Certifying the spin gap of a C₁₂H₁₂ non-Kekulé diradical with one square in the Pariser–Parr–Pople model

The molecule is C₁₂H₁₂, with the SMILES [CH2]C(=C)C(=C)C(=C)C1=CC([CH2])=C1. Its 12 carbons, numbered in that order, have one π orbital each, and the 12 bonds are 1–2–3, 4–5, 6–7, 8–9–10–11, 2–4, 4–6, 6–8, 8–12 and 10–12. The Hamiltonian is H = −t Σ hᵢⱼ + U Σ nᵢ↑nᵢ↓ + Σ Vᵢⱼ(nᵢ − 1)(nⱼ − 1), where hᵢⱼ = Σσ (c†ᵢσ cⱼσ + h.c.) hops along a bond. Here t = 2.4 eV and U = 11.13 eV. The geometry is idealized as flat, with bonds of 1.4 Å, regular rings, radial bonds from the rings and 120° angles in the chains; 1–2–4–5, 2–4–6–8 and 4–6–8–9 are trans. The last sum has each pair of atoms once. At r Å apart, Vᵢⱼ is the Mataga–Nishimoto form U/(1 + Ur/14.4) rounded to 0.01 eV, which at the shortest distances gives 5.35 eV at 1.40 Å, 4.40 eV at 1.98 Å and 3.87 eV at 2.425 Å.

For 12 π electrons in this finite lattice model, E(S) is the lowest energy with total spin S. Which spin lies lowest, and by how much?

Bounds are rounded outwards (lower ones down, upper ones up). Gaps and ratios come from the rounded numbers.

The Hückel levels are ±5.672, ±4.748, ±3.203, ±1.736, ±1.064 and 0 (twice) eV, so 12 free electrons leave an open shell, with two in the two orbitals at 0 eV. That level is spanned by |1⟩ − |3⟩ and |9⟩ − |12⟩, which share no atom. Atoms 1, 3, 4, 7, 8 and 10 form one sublattice, against six in the other, so Ovchinnikov's rule suggests S = 0. The table has the first four of the seven possible spins.

S | multiplets | free electrons | E(S) ≤ (Lanczos vector)
0 | 226,512 | −32.85 | −19.9502
1 | 382,239 | −32.85 | −19.9363
2 | 196,625 | −30.72 | −18.6526
3 | 44,044 | −27.25 | −16.7125

The trial states suggest Δ = E(1) − E(0) ≈ 0.0139 eV, but a positive lower bound on Δ needs a lower bound on E(1) above −19.9502 eV. We minimize ⟨H⟩ over moments for which ⟨A†B⟩ is a positive semidefinite matrix, and verify the dual solution in interval arithmetic. The sector enters as ⟨A†Z⟩ = 0 for Z = Σnᵢ − 12 and the total Sᶻ − S and S⁺, which annihilate a multiplet's top state. Moments are averaged over particle–hole conjugation. Rung 0 draws A and B from 1, cᵢσ, nᵢ, nᵢ↑nᵢ↓, cᵢ↑cᵢ↓ and the spins Sᵢ, and each later rung adds a family, all together with adjoints, spin-rotated images and i ↔ j.

rung | added | moments | seconds | E(0) ≥ | E(1) ≥ | Δ ≥ | Δ ≤
0 | – | 312 and 552 | 0.3 | −32.8452 | −32.8452 | −12.8950 | 12.9089
1 | nᵢ↓cᵢ↑ on the 12 atoms | 408 and 750 | 0.5 | −23.5212 | −23.1388 | −3.1886 | 3.5849
2 | c†ᵢσ cⱼσ′ and cᵢσ cⱼσ′ on the 12 bonds | 867 and 1850 | 4.5 | −22.0273 | −21.6264 | −1.6762 | 2.0910
3 | Sᶻᵢcⱼ↑ + S⁻ᵢcⱼ↓ on the 12 bonds | 1205 and 2526 | 8.8 | −20.8312 | −20.6447 | −0.6945 | 0.8949
4 | nᵢcⱼ↑ on the 12 bonds | 1739 and 3609 | 25 | −20.6588 | −20.5005 | −0.5503 | 0.7225

No rung proves Δ > 0: the last leaves 0.5642 eV between the bounds on E(1), which is 41 times the expected gap. The differences of each rung's two lower bounds, 0.3824, 0.4009, 0.1865 and 0.1583 eV from rung 1 on, are only estimates. At rung 2, a rotation-invariant mixture with only ⟨S²⟩ ≥ 2 has 867 moments and gives E(1) ≥ −22.0172 eV, a loss of 0.3908 eV. Keeping Sᶻ = 1 but dropping the condition on S⁺ gives −21.6458 eV, a loss of 0.0194 eV.

Some uncertified moments at rung 4, beside the trial states', are:

moment | S = 0, optimum | S = 0, trial | S = 1, optimum | S = 1, trial
⟨Sᶻ₁⟩ | 0.000 | 0.000 | 0.265 | 0.298
⟨Sᶻ₂⟩ | 0.000 | 0.000 | −0.066 | −0.084
⟨Sᶻ₃⟩ | 0.000 | 0.000 | 0.266 | 0.296
⟨Sᶻ₄⟩ | 0.000 | 0.000 | 0.018 | 0.019
⟨Sᶻ₅⟩ | 0.000 | 0.000 | 0.001 | −0.029
⟨Sᶻ₆⟩ | 0.000 | 0.000 | 0.005 | 0.019
⟨Sᶻ₇⟩ | 0.000 | 0.000 | 0.043 | −0.033
⟨Sᶻ₈⟩ | 0.000 | 0.000 | −0.032 | −0.079
⟨h₁₂⟩ | 1.148 | 1.162 | 1.153 | 1.164
⟨h₂₃⟩ | 1.147 | 1.165 | 1.153 | 1.167
⟨h₂₄⟩ | 0.736 | 0.647 | 0.711 | 0.638
⟨h₄₅⟩ | 1.424 | 1.486 | 1.420 | 1.498
⟨h₄₆⟩ | 0.745 | 0.683 | 0.758 | 0.674
⟨h₆₇⟩ | 1.373 | 1.449 | 1.338 | 1.461
⟨h₆₈⟩ | 0.830 | 0.721 | 0.844 | 0.713
⟨h₈₉⟩ | 0.976 | 1.008 | 0.972 | 1.010
electrons per orbital at −1.736 | 1.796 | 1.788 | 1.792 | 1.792
electrons per orbital at −1.064 | 1.676 | 1.694 | 1.635 | 1.703
electrons per orbital at 0.000 | 1.000 | 1.000 | 1.000 | 1.000
electrons per orbital at 1.064 | 0.324 | 0.306 | 0.365 | 0.297

For the plain Hubbard model on the same graph, in units of t, the first rungs give these lower bounds on Δ.

model | E(0) ≤ | E(1) ≤ | difference | rung 1 | rung 2 | rung 3
Hubbard, U = 1t | −11.185 | −11.185 | 0.000 | −0.183 | −0.178 | −0.059
Hubbard, U = 2t | −9.172 | −9.169 | 0.003 | −0.515 | −0.480 | −0.153
Hubbard, U = 4t | −6.390 | −6.380 | 0.010 | −0.960 | −0.861 | −0.277